Chiral XY chain in the potential 0.3(1 − cos x) + 0.1(1 − cos 3x)

An infinite classical chain has planar spins at angles xᵢ, and H = Σ [W(xᵢ₊₁ − xᵢ) + V(xᵢ)], with W(d) = 1 − cos(d − a) and V(x) = 0.3(1 − cos x) + 0.1(1 − cos 3x). Bound the least energy per site, E₀, over all configurations and mean twists, for a = 30°, 65°, 100°, 105°, 130° and 165°.

Bounds are rounded outwards (lower ones down, upper ones up). Gaps come from the printed bounds.

Give the link from x to y the energy W(y − x) + (V(x) + V(y))/2 + u(y) − u(x). For any bounded u the last two terms telescope, so the cheapest link bounds E₀ from below. The symmetry (x, y) → (−y, −x) allows an odd u, so take u = Σ bₘ sin mx, with m = 1 to n. A linear program chooses the bₘ, and interval arithmetic on a refined grid, with a bound on the curvature between its points, proves each minimum. By periodicity only |y − x − a| ≤ π matters.

For a = 30°, the trial state, from a search of periodic ones, has every x = 0°. It gives E₀ ≤ 0.13398, while states with mean steps of 51.4° and 60° lie 216% and 269% higher (such comparisons use unrounded energies, and omit rivals with periods over 7 sites, which can lie closer or slightly lower). With u = 0 a cheapest link runs from about −12° to 12°, and changes sin x by 0.42, which a chain cannot do on average. Percentages are relative to the upper bound.

n | bₘ | lower bound | gap
0 | – | 0.0310 | 77%
1 | 0.5 | 0.13397 | 0.0075%

For a = 65°, the trial state takes x = 18.2°, 75.2°, 136.6°, 223.4°, 284.8°, 341.8° and repeats 360° further on, a mean step of 60°. It gives E₀ ≤ 0.37078, while states with mean steps of 72° and 51.4° lie 2.6% and 3.8% higher. With u = 0 a cheapest link runs from about −26° to 26°, and changes sin x by 0.88.

n | bₘ | lower bound | gap
0 | – | 0.135 | 64%
1 | 0.225 | 0.3152 | 15%
2 | 0.233, 0.024 | 0.3509 | 5.4%
3 | 0.2393, 0.0257, −0.0035 | 0.3522 | 5.0%
5 | not listed | 0.36882 | 0.53%
8 | not listed | 0.37004 | 0.20%

For a = 100°, the trial state takes x = 0°, 115.8°, 244.2° and repeats 360° further on, a mean step of 120°. It gives E₀ ≤ 0.35396, while states with mean steps of 102.9° and 90° lie 0.73% and 4.8% higher. With u = 0 a cheapest link runs from about −98° to 1°, and changes sin x by 1.0. A step is skipped if the linear program's unrounded optimum gains under 0.1% on the step before.

n | bₘ | lower bound | gap
0 | – | 0.200 | 43%
1 | 0.114 | 0.3027 | 14%
2 | – | gains under 0.1% | –
3 | 0.115, 0.019, −0.070 | 0.3399 | 4.0%
5 | not listed | 0.34883 | 1.4%
8 | not listed | 0.35374 | 0.062%

For a = 105°, the trial state takes x = 0°, 115.9°, 244.1° and repeats 360° further on, a mean step of 120°. It gives E₀ ≤ 0.32788, while states with mean steps of 102.9° and 90° lie 8.5% and 19% higher. With u = 0 a cheapest link runs from about −101° to 2°, and changes sin x by 1.0.

n | bₘ | lower bound | gap
0 | – | 0.202 | 38%
1 | 0.105 | 0.2989 | 8.8%
2 | – | gains under 0.1% | –
3 | 0.0941, 0.0076, −0.0715 | 0.32588 | 0.61%
5 | not listed | 0.32780 | 0.024%

For a = 130°, the trial state takes x = 0°, 116°, 244° and repeats 360° further on, a mean step of 120°. It gives E₀ ≤ 0.30914, while states with mean steps of 144° and 102.9° lie 31% and 48% higher. With u = 0 a cheapest link runs from about −115° to 10°, and changes sin x by 1.1.

n | bₘ | lower bound | gap
0 | – | 0.2278 | 26%
1 | 0.07 | 0.2966 | 4.1%
2 | – | gains under 0.1% | –
3 | 0.079, −0.004, 0.056 | 0.30906 | 0.026%

For a = 165°, the trial state has 13 relaxed values of x (not listed) and repeats 2160° further on, a mean step of 166.2°. It gives E₀ ≤ 0.38689, while states with mean steps of 154.3° and 180° lie 3.3% and 5.2% higher. With u = 0 a cheapest link runs from about −131° to 22°, and changes sin x by 1.1.

n | bₘ | lower bound | gap
0 | – | 0.3188 | 18%
1 | 0.027 | 0.3472 | 10%
2 | 0.0221, −0.0161 | 0.3484 | 9.9%
3 | 0.0218, −0.0262, 0.0176 | 0.3748 | 3.1%
5 | not listed | 0.38017 | 1.7%
8 | not listed | 0.38534 | 0.40%

The lower bounds took 8 s.